Rydberg blockade on a 12-site fragment of the face-centred cubic lattice, at detuning Δ = 4

Among 12 atoms, the blockaded pairs are 1–2, 1–3, 1–4, 1–5, 2–3, 2–4, 2–8, 3–5, 3–8, 4–5, 4–6, 4–8, 4–9, 5–7, 5–8, 5–10, 6–7, 6–9, 7–10, 8–11, 8–12, 9–11, 10–12, 11–12. No such pair may be doubly excited. In units of half the Rabi frequency, H = −Σ σˣᵢ − Δk on the allowed configurations, where k counts excited atoms and Δ = 4. Bound the lowest energy E₀.

Bounds, including those on Hψ/ψ, ⟨k⟩ and the cliques' levels, are rounded outwards (lower ones down, upper ones up). Widths come from the printed bounds.

Keeping the blockade only inside the cliques {1,2,3}, {4,6,9}, {5,7,10}, {8,11,12} enlarges the space, which can only lower the energy. Each clique is then a superatom whose drive grows as √size, with lowest level −(4 + √(16 + 4×3))/2 > −4.646, so E₀ ≥ −4×4.646 = −18.584.

Off-diagonal elements are ≤ 0, so E₀ ≥ min Hψ/ψ for any ψ > 0 (Barta). The N(k) configurations with k excitations leave at most F(k) atoms free to be excited. Take ψ = 1.54ᵏ. Then Hψ/ψ (last column) is lowest for an excited set that leaves the most free:
k | N | such a set | its free atoms | F | −k/1.54 − 4k − 1.54F ≥
0 | 1 | {} | {1…12} | 12 | −18.48
1 | 12 | {6} | {1,2,3,5,8,10,11,12} | 8 | −16.97
2 | 42 | {6,10} | {1,2,3,8,11} | 5 | −17
3 | 50 | {6,10,11} | {1,2,3} | 3 | −18.57
4 | 15 | {1,6,8,10} | {} | 0 | −18.6
So this ψ gives E₀ ≥ −18.60. From above, ψ = 3.1ᵏ weights the rows by N×9.61ᵏ ≈ 1, 115, 3879, 44,375, 127,934. The unrounded weights give ⟨k⟩ ≥ 3.702, so E₀ ≤ −(4 + 2/3.1)⟨k⟩ ≤ −17.19.

Now let ψ be any function of k. Barta gives E₀ ≥ −18.47 if every ratio r(k) = ψ(k+1)/ψ(k) has F(k)r(k) ≤ 18.47 − 4k − k/r(k−1). Rounding each down:
  r(0) = 18.47/12 → 1.5391
  r(1) = (18.47 − 4 − 1/1.5391)/8 → 1.7275
  r(2) = (18.47 − 8 − 2/1.7275)/5 → 1.8624
  r(3) = (18.47 − 12 − 3/1.8624)/3 → 1.6197
and finally 18.47 − 16 − 4/1.6197 ≈ 0.00041 ≥ 0. This is a tridiagonal eigenproblem with squared off-diagonals (k+1)F(k) = 12, 16, 15, 12. Rayleigh's upper bound replaces F(k) by its mean (k+1)N(k+1)/N(k), giving 12, 2²×42/12 ≈ 14.0, 3²×50/42 ≈ 10.7, 4²×15/50 ≈ 4.80.

Barta's and Rayleigh's bounds, each optimized separately, with parameters counted after symmetry and widths relative to the 1.5152 that driving provably gains below −16:
  ψ(k), from the two tridiagonal eigenvalues (4 parameters): [−18.4698, −17.2284], 82%
  a factor per excited atom (3 parameters): [−18.5831, −17.2194], 90%
  × a function of k (6 parameters): [−18.0043, −17.2423], 50%
  × a factor per free atom (9 parameters): [−17.6273, −17.4932], 8.9%
  × second-neighbour pair factors (13 parameters): [−17.5504, −17.4993], 3.4%
  eigenvector (all 120 configurations): [−17.5153, −17.5152]

Eigenvectors also give E₀ ≥ −16.6027 at Δ = 3.75 and −18.4368 at 4.25. By concavity in Δ, the ground state's ⟨k⟩ lies between 4(17.5152 − 16.6027) = 3.65 and 4(18.4368 − 17.5152) = 3.6864. So a measurement finds one of the 15 maximum independent sets with probability ≥ ⟨k⟩ − 3 ≥ 0.65 (numerically 0.71).